The mixture A₂B₂C₂ in a one-dimensional trap, with Gaussian forces

Two bosons A of mass 3, two bosons B of mass 2 and two bosons C of mass 2 move in ℝ, each with p²/2m + ½mx² (ħ = ω = 1). A pair at distance r has V = −2 exp(−r²) for AA, V = −2 exp(−r²) for AB, V = 4 exp(−r²) for AC, V = −exp(−r²) for BB, V = −3 exp(−r²) for BC and V = 2 exp(−r²) for CC. E is the ground-state energy.

Bounds, including those on the pairs' levels, are rounded outwards (lower ones down, upper ones up). The gap and its percentage come from the printed numbers.

The total mass is 6 + 4 + 4 = 14. Post's identity makes H − 1/2 a sum of pair terms ½wp² + ½kr² + V, with k = mm′/14 and w = (m + m′)²/(14mm′). Bazley's projection certifies their levels.
pair | number | k | w | √(wk) | first order | level ≥
AA | 1 | 9/14 | 2/7 | 0.4286 | 0.2143 − 1.5492 | −1.4690
AB | 4 | 3/7 | 25/84 | 0.3571 | 0.1786 − 1.4771 | −1.4754
AC | 4 | 3/7 | 25/84 | 0.3571 | 0.1786 + 2.9542 | 1.2521
BB | 1 | 2/7 | 2/7 | 0.2857 | 0.1429 − 0.7071 | −0.6408
BC | 4 | 2/7 | 2/7 | 0.2857 | 0.1429 − 2.1213 | −2.3809
CC | 1 | 2/7 | 2/7 | 0.2857 | 0.1429 + 1.4142 | 0.8251
So E ≥ 0.5 − 1.4690 − 4 × 1.4754 + 4 × 1.2521 − 0.6408 − 4 × 2.3809 + 0.8251 = −11.2015.

The internal kinetic energy of A₂, B₂ and C₂ can be reshared, since any normalized mix of pᵢ − P/N, pⱼ − P′/N′ and two species' relative momentum is conjugate to r, with P and P′ their total momenta. A share s from N bosons of total mass M gives like pairs w = 4s/M, and n unlike pairs √w = Σ√(s(N − 1)²/Mn) + √((M + M′)²/14MM′n). A gives 0.4 (was 3/7) to AA, 0.36 (was 2/7) to AB and 0.24 (was 2/7) to AC; B gives 0.34 (was 3/7) to AB, 0.18 (was 2/7) to BB and 0.48 (was 2/7) to BC; C gives 0.28 (was 3/7) to AC, 0.56 (was 2/7) to BC and 0.16 (was 2/7) to CC (0.73 s to optimize).
pair | w, rounded down | √(wk) | first order | level ≥
AA | 0.4 × 2/3 ≥ 0.26666 | 0.4140 | 0.2070 − 1.5598 | −1.4856
AB | [√(0.36 × 1/24) + √(0.34 × 1/16) + √(25/336)]² ≥ 0.29270 | 0.3542 | 0.1771 − 1.4799 | −1.4793
AC | [√(0.24 × 1/24) + √(0.28 × 1/16) + √(25/336)]² ≥ 0.25508 | 0.3306 | 0.1653 + 3.0053 | 1.2229
BB | 0.18 × 1 ≥ 0.18000 | 0.2268 | 0.1134 − 0.7467 | −0.7079
BC | [√(0.48 × 1/16) + √(0.56 × 1/16) + √(1/14)]² ≥ 0.39381 | 0.3354 | 0.1677 − 2.0346 | −2.2834
CC | 0.16 × 1 ≥ 0.16000 | 0.2138 | 0.1069 + 1.5126 | 0.7531
Now E ≥ 0.5 − 1.4856 − 4 × 1.4793 + 4 × 1.2229 − 0.7079 − 4 × 2.2834 + 0.7531 = −11.0996.

From above take exp(−½Σar²), with a = 1.9 for AA, 0.83 for AB, −0.29 for AC, 0.68 for BB, 0.97 for BC and 0.092 for CC. A pair has ⟨r²⟩ = (1/2)R and ⟨exp(−r²)⟩ = (1 + R)^(−1/2), where R is its resistance in a network of conductances a. Modes within A have stiffness 2 × 1.9 + 2 × 0.83 − 2 × 0.29 = 4.88, within B have stiffness 2 × 0.83 + 2 × 0.68 + 2 × 0.97 = 4.96 and within C have stiffness −2 × 0.29 + 2 × 0.97 + 2 × 0.092 = 1.544. Energies are rounded up.
pair | R | (1/4)a(1/m + 1/m′) | (1/4)kR | ⟨V⟩ | all such pairs
AA | 2/4.88 ≈ 0.4098 | 0.3167 | 0.0659 | −1.6844 | −1.3018
AB | (1/2)/4.88 + (1/2)/4.96 + 1/1.6653 ≈ 0.8038 | 0.1730 | 0.0862 | −1.4891 | −4.9196
AC | (1/2)/4.88 + (1/2)/1.544 + 1/0.62911 ≈ 2.0158 | −0.0604 | 0.2160 | 2.3034 | 9.8360
BB | 2/4.96 ≈ 0.40323 | 0.1700 | 0.0289 | −0.8441 | −0.6452
BC | (1/2)/4.96 + (1/2)/1.544 + 1/2.097 ≈ 0.9015 | 0.2425 | 0.0644 | −2.1755 | −7.4744
CC | 2/1.544 ≈ 1.29534 | 0.0230 | 0.0926 | 1.3201 | 1.4357
With the centre of mass, E ≤ −2.5693.

So −11.0996 ≤ E ≤ −2.5693. The gap 8.5303 is 31% of the trial state's Σ|⟨V⟩| = 27.7, and resharing gained little. Gaussians of the unrounded widths overshoot the reshared levels by totals of 0.0298 for AA, 0.6698 for AB, 5.3125 for AC, 0.0043 for BB, 1.1260 for BC and 0.6905 for CC, leaving 0.6974 for the trial state's extra kinetic energy and rounding. Attraction wins, as E is below the free 3. Without the trap this state has internal energy −4.723 or less, so some of the atoms bind by themselves.

Changing only AB gives:
V for AB | A's share to AB | Post | reshared | upper
2 exp(−r²) | 0.2 | −1.142 | −0.993 | 5.968
−exp(−r²) | 0.23 | −7.773 | −7.643 | 0.110
−4 exp(−r²) | 0.52 | −18.344 | −18.201 | −9.127